Casimir bounds for Fe₄ as a sulfide-bridged cubane

Sites 1, 2, 3 are Fe³⁺ (s = 5/2); site 4 is Fe²⁺ (s = 2). H = Σ J Sᵢ·Sⱼ over 6 bonds (model values, cm⁻¹):
J = 300 on 1–2, 1–3, 2–3
J = 200 on 1–4, 2–4, 3–4
Bound E₀, the lowest of its 1080 energies, by splitting H into solvable pieces.

Bounds are rounded outwards (lower ones down, upper ones up). Gaps come from the printed bounds.

If H is a sum of pieces, E₀ is at least the sum of their lowest eigenvalues. S(A) sums the spins on the sites A, so S(A)² = Σ s(s+1) + 2Σ Sᵢ·Sⱼ. Two such spins of sizes a and b, coupled to c (written a ⊗ b → c), have S(A)·S(B) = [c(c+1) − a(a+1) − b(b+1)]/2. Images are under the 6 symmetries generated by (2 3) and (1 2).

Minimizing each bond, E₀ ≥ −3×300×(5/2)×(5/2 + 1) − 3×200×2×(5/2 + 1) = −12075. That would need S₁·S(2,3,4) = −2×8.75 − 7 = −24.5, below its minimum −20.

A star is a site with some of its neighbours. A linear program shares the couplings among stars:
  150 S₁·S(2,3,4) ≥ −150×(5/2)×(7 + 1) = −3000; likewise S₂·S(1,3,4) and S₃·S(1,2,4)
  50 S₄·S(1,2,3) ≥ −50×2×(15/2 + 1) = −850
Pairs in several pieces get their full J: 2×150 = 300 on 1–2; 150 + 50 = 200 on 1–4 (and pairs equivalent by symmetry). So E₀ ≥ −3×3000 − 850 = −9850. No weights do better: ⟨Sᵢ·Sⱼ⟩ = −43/6 on 1–2, 1–3, 2–3; −17/3 on 1–4, 2–4, 3–4 obeys all such inequalities at this energy. But it makes S(1,2,3,4)² = 32.25 + 2×(−3×43/6 − 3×17/3) = −44.75, below its minimum 0.75.

Adding triangles and tetrahedra:
  100 S(1,2,3,4)² ≥ 100×(1/2)×(3/2) = 75
  50 S(1,2,3)² ≥ 50×(1/2)×(3/2) = 37.5
Pairs in several pieces get their full J: 200 + 100 = 300 on 1–2. Subtract the squares' s(s+1) terms, 450×8.75 + 100×6 = 4537.5. So E₀ ≥ 75 + 37.5 − 4537.5 = −4425. Bicliques such as S(1,2)·S(3,4) gain nothing.

S(A)², S(B)² and S(A)·S(B) commute, so mixed pieces are solvable too, bonded or not:
  200 S₄·S(1,2,3) + 150 S(1,2,3)² is least at 2 ⊗ 3/2 → 1/2: 200×(−4.5) + 150×3.75 = −337.5
Subtract the squares' s(s+1) terms, 450×8.75 = 3937.5. So E₀ ≥ −337.5 − 3937.5 = −4275.

Any state's mean energy bounds E₀ from above. A collinear state with 2, 3 down frustrates 1–4, 2–3 and gives −2×1875 − 2×1000 + 1000 + 1875 = −2875. In a coupled state Sᵢ acts as gᵢS(A) (projection theorem), with g = 1 at first. Joining A to B adds the energy K times the product S(A)·S(B), where K = Σ J gᵢgⱼ over the bonds between them:
  S₁ with S₂, 5/2 ⊗ 5/2 → 1: product (2 − 8.75 − 8.75)/2 = −7.75, K = 300, energy −2325; g scales by 1/2 and 1/2.
  S(1,2) with S₃, 1 ⊗ 5/2 → 3/2: product (3.75 − 2 − 8.75)/2 = −3.5, K = 2×300×(1/2) = 300, energy −1050; g scales by (2 − 3.5)/3.75 = −2/5 and 7/5.
  S(1,2,3) with S₄, 3/2 ⊗ 2 → 1/2: product (0.75 − 3.75 − 6)/2 = −4.5, K = 2×200×(−1/5) + 200×(7/5) = 200, energy −900.
So E₀ ≤ −2325 − 1050 − 900 = −4275, with S = 1/2.

method | certified E₀ | relative gap to −4275.0
6 bonds | ≥ −12075.0 | 182%
+ 16 stars | ≥ −9850.0 | 130%
+ 5 triangles and tetrahedra | ≥ −4425.0 | 3.5%
+ 3 bicliques | ≥ −4425.0 | 3.5%
1 piece as above | ≥ −4275.0 | 0
SDP, ⟨O†O⟩ ≥ 0 for O linear in the spins (2 moments, <0.1 s) | ≥ −4337.6 | 1.5%
SDP, O quadratic (8 moments, <0.1 s) | ≥ −4275.01 | <0.001%
collinear | ≤ −2875.0 | 33%
coupled | ≤ −4275.0 | 0

The bounds meet: E₀ = −4275 cm⁻¹ exactly, and the coupled state minimizes every piece of the last split at once.